Ising model on the quartz net, with J₁, J₂, W and h

The infinite quartz net has sites (1,0,0), (0,1,1), (1,1,2), repeated with periods (2,0,0), (0,2,0) and (0,0,3), with metric R² = 2x² + 2xy + 2y² + z². Each site has a spin σ = ±1, and H = Σ J σᵢσⱼ + Σ W σᵢσⱼσₖ − Σ h σᵢ, counting each pair once, with couplings labelled by symmetry class. W acts on every image of the triangle (1,0,0), (−1,2,0), (0,1,1) (2 per site).

class | R² | example | pairs per site
1 | 3 | (1,0,0) to (0,1,1) | 2
2 | 6 | (1,0,0) to (1,1,2) | 2

Bound the ground-state energy per site, E₀, for (J₁, J₂, W, h) = (3, 1, −1, 1), (3, 3, −1, 3) and (4, 3, 1, 2).

With spatial averages M = ⟨σ⟩, C = ⟨σᵢσⱼ⟩ and T = ⟨σᵢσⱼσₖ⟩, the energy per site is E = 2J₁C₁ + 2J₂C₂ + 2WT − hM. An inequality that holds in every state of a small cluster can be averaged over all the cluster's symmetry images. That makes it a linear constraint on these moments in any configuration, periodic or not. Below, a, b, c, … are the values on a cluster's sites, in order, and brackets give the classes of their pairs. Each step adds a constraint that the last optimum violates, and minimizes E again. The steps were picked from a wider search, with the final certificate known.

For (3, 1, −1, 1), E = −M + 6C₁ + 2C₂ − 2T. Term by term, E ≥ −11 at the moments (M, C₁, C₂, T) = (1, −1, −1, 1).
On the pair a (1,0,0), b (0,1,1) [in class 1], L₁ = ⟨(1−a)(1−b)⟩ = 1 − 2M + C₁ ≥ 0. It was −2 at the last optimum; now linear programming gives E ≥ −10 at (0, −1, −1, 1).
On the right triangle a (1,0,0), b (0,1,1), c (1,1,2) [ab, bc in class 1; ac in 2], ⟨(a+b+c)²⟩ = 3 + 4C₁ + 2C₂ ≥ 1, as the sum is odd, so L₂ = 1 + 2C₁ + C₂ ≥ 0. It was −2; now E ≥ −6 at (0, −1, 1, 1).
On (1,0,0), (−1,2,0), (0,1,1), add these lines, whose means follow the arrows:
  −(a + b) → −2M
  ac + bc → 2C₁
  −2abc → −2T
Over 2³ states the least sum is −2, so L₃ = 1 − M + C₁ − T ≥ 0. It was −1; now E ≥ −5 at (−1, −1, 1, 1).
On the sites of L₁, L₄ = ⟨(1+a)(1+b)⟩ = 1 + 2M + C₁ ≥ 0. It was −2; now E ≥ −13/3 at (−1/3, −1/3, −1/3, 1).
The certificate is E + 13/3 = 2L₂ + (5/3)L₃ + (1/3)L₄ + (1/3)(1 − T), in which no term is negative. From above, a search of periodic cells suggests σ = +1 only where x − y ≡ 0 mod 3 (9-site cell). Per cell 12 of 18 and 12 of 18 pairs are antiparallel, which matches the optimum, so E₀ = −13/3.
Relative to the ordering energy (a uniformly random configuration’s energy minus this one’s), 13/3, the gap went 154%, 131%, 38%, 15%, 0, and dropping one constraint reopens it to 85% (L₂), 38% (L₃) or 15% (L₄). For general couplings the multipliers are 2J₂ on L₂, (4J₁ − 8J₂ + h)/3 on L₃, (2J₁ − 4J₂ − h)/3 on L₄ and (8J₂ − 4J₁ − 6W − h)/3 on (1 − T). Varying h alone, the proof holds for −4 ≤ h ≤ 2. Above 2 the structure is beaten by σ = −1 only where x ≡ 0 mod 2 (3-site cell), with moments (1/3, −1/3, −1/3, 1/3).

For (3, 3, −1, 3), E = −3M + 6C₁ + 6C₂ − 2T. With L₁ to L₄, E ≥ −17/2 at (1/2, 0, −1, 1/2).
On (1,0,0), (1,1,2) [in class 2], L₅ = ⟨(1−a)(1−b)⟩ = 1 − 2M + C₂ ≥ 0. It was −1; now E ≥ −8 at (0, 0, −1, 1).
On a (0,1,−2), b (1,0,0), c (−1,2,0), d (0,1,1), add:
  d → M
  ab + ac → 2C₂
  −bcd → −T
Over 2⁴ states the least sum is −2, so L₆ = 2 + M + 2C₂ − T ≥ 0. It was −1; now E ≥ −7 at (1/7, −1/7, −5/7, 5/7).
On a (1,1,−1), b (1,0,0), c (1,2,0), d (0,1,1), e (1,1,2), add:
  −(b + d + e) → −3M
  bd + de → 2C₁
  ad + be + ce → 3C₂
  −abc → −T
Over 2⁵ states the least sum is −3, so L₇ = 3 − 3M + 2C₁ + 3C₂ − T ≥ 0. It was −4/7; now E ≥ −32/5 at (0, −1/5, −3/5, 4/5).
On a (1,1,−1), b (1,0,0), c (1,2,0), d (0,1,1), e (2,1,1), f (1,1,2), add:
  −(b + c + d + e) → −4M
  2(bd + ce) + ab + ac + df + ef → 8C₁
  2(ad + ae + bf + cf) → 8C₂
  −2(abc + def) → −4T
Over 2⁶ states the least sum is −8, so L₈ = 2 − M + 2C₁ + 2C₂ − T ≥ 0. It was −2/5; now E ≥ −6 at (0, 0, −1, 0).
The certificate is E + 6 = (5/4)L₂ + (3/4)L₅ + (1/4)L₆ + (7/4)L₈. Take σ = −1 only where z ≡ 0, 1 mod 4 (12-site cell). Per cell 12 of 24 and 24 of 24 pairs are antiparallel, which matches the optimum, so E₀ = −6.
Relative to the ordering energy, 6, the gap went 42%, 33%, 17%, 6.7%, 0, and dropping one constraint reopens it to 17% (L₂) or 6.7% (L₈). Dropping just L₅ or L₆ costs nothing. As C₁ = (1/4)L₂ − (1/4)L₅ − (1/4)L₆ + (1/4)L₈, any configuration within ε of E₀ has −ε ≤ C₁ ≤ (1/5)ε.

For (4, 3, 1, 2), E = −2M + 8C₁ + 6C₂ + 2T. With L₁ to L₈, E ≥ −8 at (0, 0, −1, −1).
On the sites of L₆, add:
  −d → −M
  ab + ac → 2C₂
  bcd → T
Over 2⁴ states the least sum is −2, so L₉ = 2 − M + 2C₂ + T ≥ 0. It was −1; now E ≥ −22/3 at (1/3, −1/3, −1/3, −1).
The certificate is E + 22/3 = (4/9)L₁ + (34/9)L₂ + (10/9)L₉ + (8/9)(1 + T). Take σ = −1 only where x − y ≡ 0 mod 3 (9-site cell). Per cell 12 of 18 and 12 of 18 pairs are antiparallel, which matches the optimum, so E₀ = −22/3.
Relative to the ordering energy, 22/3, the gap went 9.1%, 0, and dropping one constraint reopens it to 77% (L₂) or 9.1% (L₉). Dropping just L₁ costs nothing. For general couplings the multipliers are (2J₁ − 4J₂ + 4h)/9 on L₁, (8J₁ + 2J₂ − 2h)/9 on L₂, (8J₂ + h − 4J₁)/9 on L₉ and (4J₁ − 8J₂ + 18W − h)/9 on (1 + T). Varying h alone, the proof holds for 1 ≤ h ≤ 10.

The searches whose results were kept took 1 s.